Be³⁺ in a spherical cavity with a screening cloud and a Robin wall: local-energy bounds

In atomic units, H = −½∇² − 4/r + 3 − (4/9)r² acts in the 3D continuum region r < 1.5, with ∂ψ/∂r = 0.25ψ at r = 1.5. The terms after the first two are the potential of a uniform cloud of charge −3 that fills the ball. Bound E, the second level with ℓ = 2, from both sides. Levels are counted within that sector.

Bounds are rounded outwards (lower ones down, upper ones up). Gaps come from the printed numbers.

Put r = 1.5x and write the radial function as r² f(x). On 0 < x < 1,
  Hf = [−2x f″ − 12f′ − (24 − 27x + 9x³)f]/(9x).
The boundary condition is f′(1) = −(13/8)f(1). Any such f with one simple node and a bounded local energy e = Hf/f is the second eigenfunction of H − e, with eigenvalue 0, so E lies between the extremes of e. The node is put at x = 7/9. For e to stay finite, f needs f′(0) = −2f(0) (the cusp) and f″(7/9) = −(54/7)f′(7/9).

The simplest choice is f = 9065 − 18130x + 212x² + 16626x³ − 7965x⁴ = (7 − 9x)(1295 − 925x − 1159x² + 885x³). Then e = (96277 − 60879x − 64188x² + 32220x³ + 10431x⁴ − 7965x⁵)/(11655 − 8325x − 10431x² + 7965x³), which is least at x = 1 and greatest near x = 0.82, so 737/108 ≤ E ≤ 10.30.

Degree 5 allows:
  f = (7 − 9x)(455 − 325x − 558x² + 595x³ − 135x⁴) = 3185 − 6370x − 981x² + 9187x³ − 6300x⁴ + 1215x⁵,
  f′ = −6370 − 1962x + 27561x² − 25200x³ + 6075x⁴,
  f″ = −1962 + 55122x − 75600x² + 24300x³,
  9x·Hf = 266343x − 589422x² + 177960x³ + 335079x⁴ − 190431x⁵ − 49878x⁶ + 56700x⁷ − 10935x⁸,
  e = (12683 − 11761x − 6647x² + 7410x³ + 459x⁴ − 1785x⁵ + 405x⁶)/(1365 − 975x − 1674x² + 1785x³ − 405x⁴).
Expand both polynomials in x^j(1 − x)^(6 − j):
j | numerator | denominator | ratio
0 | 12683 | 1365 | 9.29
1 | 64337 | 7215 | 8.92
2 | 124793 | 13926 | 8.96
3 | 116872 | 12639 | 9.25
4 | 55442 | 5631 | 9.85
5 | 12068 | 1164 | 10.37
6 | 764 | 96 | 7.96
The denominators are positive, so f has no other zero and e is a weighted mean of the ratios. Rows 6 and 5, rounded outwards, prove 7.95 ≤ E ≤ 10.37. Subdivision sharpens that to 7.95 ≤ E ≤ 9.65, with e least at x = 1.

Degree 7 does better:
  f = (7 − 9x)(462 − 330x − 543x² + 381x³ + 293x⁴ − 291x⁵ + 60x⁶) = 3234 − 6468x − 831x² + 7554x³ − 1378x⁴ − 4674x⁵ + 3039x⁶ − 540x⁷,
  f′ = −6468 − 1662x + 22662x² − 5512x³ − 23370x⁴ + 18234x⁵ − 3780x⁶,
  f″ = −1662 + 45324x − 16536x² − 93480x³ + 91170x⁴ − 22680x⁵,
  9x·Hf = 265818x − 517284x² − 133623x³ + 762642x⁴ − 318699x⁵ − 176400x⁶ + 107415x⁷ + 27486x⁸ − 27351x⁹ + 4860x¹⁰,
  e = (12658 − 8358x − 17109x² + 14319x³ + 3234x⁴ − 4242x⁵ − 339x⁶ + 873x⁷ − 180x⁸)/(1386 − 990x − 1629x² + 1143x³ + 879x⁴ − 873x⁵ + 180x⁶).
Expand both polynomials in x^j(1 − x)^(8 − j):
j | numerator | denominator | ratio
0 | 12658 | 1386 | 9.133
1 | 92906 | 10098 | 9.200
2 | 278809 | 30249 | 9.217
3 | 444995 | 48195 | 9.233
4 | 411724 | 44529 | 9.246
5 | 226022 | 24459 | 9.241
6 | 71800 | 7848 | 9.149
7 | 12104 | 1356 | 8.926
8 | 856 | 96 | 8.917
Rows 8 and 4, rounded outwards, prove 8.916 ≤ E ≤ 9.247.

The next level in the sector is Δ ≈ 12.4 higher. Polynomials that share a numerical solution's node, near x = 0.7800, are fitted to flatten e about its energy. Checked exactly, they give:
degree | lower | upper | gap/Δ | seconds
6 | 9.11 | 9.24 | 0.010 | 0.01
8 | 9.1640 | 9.1652 | 9.7e-5 | 0.02
10 | 9.164669 | 9.164681 | 9.7e-7 | 0.03

At E ≈ 9.165 the eigenfunction's series begins 1 − 2x − 0.267x² + 2.45x³ − 0.734x⁴ − 1.00x⁵, and f/3234 begins 1 − 2x − 0.257x² + 2.34x³ − 0.426x⁴ − 1.45x⁵. The printed f of degree 7 has ⟨r⟩ ≈ 0.8781, against 0.8759 for the eigenfunction (both uncertified). Its bounds are 0.027 Δ apart, while its mean energy is only 5.0e-5 Δ below E (from unrounded values). With the node held at 7/9, the fit of degree 10 gives only 8.90 ≤ E ≤ 9.24, a gap of 0.027 Δ.

Local-energy bounds on the lowest level at four values of ℓ:
ℓ | lower | upper
0 | −5.114 | −5.113
1 | −0.612 | −0.611
2 | 1.082 | 1.083
3 | 3.171 | 3.172
So E lies above the lowest levels of ℓ = 0, 1, 2 and 3.